Uncertainty principles compared for a three-term power-law potential in five dimensions

(a) A particle in five dimensions has H = −∇² + V with V = 4r⁴ − 2r² − 16/r (ħ²/2m = 1). E₀ is its lowest energy. Find which inequalities for the kinetic energy T bound E₀, and how well.
(b) E₀ is its lowest energy with angular momentum ℓ = 1. The rest is as in (a).

Bounds are rounded outwards (lower ones down, upper ones up). Gaps and percentages come from the rounded numbers as printed.

(a) The ground state has no node, so work among radial states. Here ∇²ψ = ψ″ + 4ψ′/r, with weight r⁴.

The radial field r^q has divergence (q + 4)r^(q − 1), so Cauchy–Schwarz gives 4T⟨r^(2q)⟩ ≥ (q + 4)²⟨r^(q − 1)⟩². The power means ⟨r^k⟩^(1/k) grow with k.

Hardy, q = −1. T ≥ (9/4)⟨1/r²⟩, so H ≥ U = 4r⁴ − 2r² − 16/r + 9/(4r²), and
  r²(U + 115/4) = 4r⁶ − 2r⁴ + 115r²/4 − 16r + 9/4 = (256/9)(r − 9/32)² + r²(r − 1/2)²(4r² + 4r + 1) + r²/18 ≥ 0
gives E₀ ≥ −115/4 = −28.75.

Coulomb, q = 0. With s = 1/⟨1/r⟩, T ≥ 4/s². But ⟨r²⟩ ≥ s² points the wrong way for −2r², so the minimum of 4s⁴ − 2s² − 16/s + 4/s², about −16.25, is not shown to be a bound.

Heisenberg, q = 1. With s = √⟨r²⟩, T ≥ 25/(4s²). But ⟨1/r⟩ ≥ 1/s points the wrong way for −16/r, so the minimum of 4s⁴ − 2s² − 16/s + 25/(4s²), about −10.13, is not shown to be a bound. Numerically it lies above E₀.

Sharing T. A share α holds off the attraction, as αT − 16⟨1/r⟩ ≥ −16/α by q = 0, and the rest uses q = 1, with s = √⟨r²⟩ and T ≥ 25/(4s²). The best share is near 0.98. For α = 19/20 the rest is at least F = 4s⁴ − 2s² + 5/(16s²), and
  s²(F − 3/5) = 4s⁶ − 2s⁴ − 3s²/5 + 5/16 = (s² − 9/20)²(4s² + 119/80) + (9/80)(s² − 19/60)² ≥ 0
gives E₀ ≥ −320/19 + 3/5 = −1543/95 > −16.25.

Upper bound. The mean energy of any trial state is at least E₀. The state ψ = e^(−ar) has ⟨rⁿ⁺¹⟩/⟨rⁿ⟩ = (n + 5)/(2a), and kinetic energy a². So ⟨H⟩ = a² + 420/a⁴ − 15/a² − 8a, which has a minimum near a = 4.35, and a = 9/2 gives E₀ ≤ 81/4 + 2240/2187 − 20/27 − 36 < −15.46.

A more flexible state does better. Take ψ = (1 − r/2)φ with φ = e^(−7r/2), so that ψ′/φ = 7r/4 − 4. Averaging over the normalized φ², ⟨rⁿ⁺¹⟩/⟨rⁿ⟩ = (n + 5)/7, so ⟨1/r⟩ = 7/4, ⟨r⟩ = 5/7, ⟨r²⟩ = 30/49, ⟨r³⟩ = 30/49, ⟨r⁴⟩ = 240/343, ⟨r⁵⟩ = 2160/2401 and ⟨r⁶⟩ = 21600/16807. Then
  norm = ⟨r²/4 − r + 1⟩ = 15/98 − 5/7 + 1 = 43/98
  kinetic = ⟨49r²/16 − 14r + 16⟩ = 15/8 − 10 + 16 = 63/8
  potential = ⟨r⁶ − 4r⁵ + 7r⁴/2 + 2r³ − 2r² − 4r + 16 − 16/r⟩ = 21600/16807 − 8640/2401 + 120/49 + 60/49 − 60/49 − 20/7 + 16 − 28 = −247424/16807
and E₀ ≤ (63/8 − 247424/16807)/(43/98) < −15.60.

So −16.25 ≤ E₀ ≤ −15.60, a gap of 3.6% of the kinetic energy (18.2). Numerically (uncertified) E₀ ≈ −15.643. On the same scale the lower bounds −28.75 and −16.25 miss it by 72% and 3.3%, and the upper bounds −15.46 and −15.60 by 1.0% and 0.24%.

(b) Writing ψ = rYf(r), with Y a spherical harmonic, makes f a radial function in 7 dimensions, with ∇²f = f″ + 6f′/r and weight r⁶.

The radial field r^q has divergence (q + 6)r^(q − 1), so Cauchy–Schwarz gives 4T⟨r^(2q)⟩ ≥ (q + 6)²⟨r^(q − 1)⟩².

Hardy, q = −1. T ≥ (25/4)⟨1/r²⟩, so H ≥ U = 4r⁴ − 2r² − 16/r + 25/(4r²), and
  r²(U + 51/5) = 4r⁶ − 2r⁴ + 51r²/5 − 16r + 25/4 = r(r − 3/4)²(4r³ + 6r² + 19r/4 + 15/4) + (4209/320)(r − 95/138)² + 295/17664 ≥ 0
gives E₀ ≥ −51/5 = −10.2.

Coulomb, q = 0. With s = 1/⟨1/r⟩, T ≥ 9/s². But ⟨r²⟩ ≥ s² points the wrong way for −2r², so the minimum of 4s⁴ − 2s² − 16/s + 9/s², about −5.727, is not shown to be a bound.

Heisenberg, q = 1. With s = √⟨r²⟩, T ≥ 49/(4s²). But ⟨1/r⟩ ≥ 1/s points the wrong way for −16/r, so the minimum of 4s⁴ − 2s² − 16/s + 49/(4s²), about −1.820, is not shown to be a bound. Numerically it lies above E₀.

Sharing T. A share α holds off the attraction, as αT − 16⟨1/r⟩ ≥ −64/(9α) by q = 0, and the rest uses q = 1, with s = √⟨r²⟩ and T ≥ 49/(4s²). The best share is near 0.71. For α = 2/3 the rest is at least F = 4s⁴ − 2s² + 49/(12s²), and
  s²(F − 95/16) = 4s⁶ − 2s⁴ − 95s²/16 + 49/12 = 4s²(s² − 7/8)² + 5(s² − 9/10)² + 1/30 ≥ 0
gives E₀ ≥ −32/3 + 95/16 = −227/48 > −4.73.

Upper bound. The state f = e^(−a²r²/2) has ⟨rⁿ⁺²⟩/⟨rⁿ⟩ = (n + 7)/(2a²) and ⟨r⟩ = 16/(5√π·a), and kinetic energy 7a²/2. So ⟨H⟩ = 7a²/2 + 63/a⁴ − 7/a² − 256a/(15√π), which has a minimum near a = 2.08, and a = 2 gives E₀ ≤ 14 + 63/16 − 7/4 − 512/(15√π) < −3.07.

So −4.73 ≤ E₀ ≤ −3.07, a gap of 11% of the kinetic energy (15.6). Numerically (uncertified) E₀ ≈ −3.327. On the same scale the lower bounds −10.20 and −4.73 miss it by 44% and 9.0%, and the upper by 1.6%.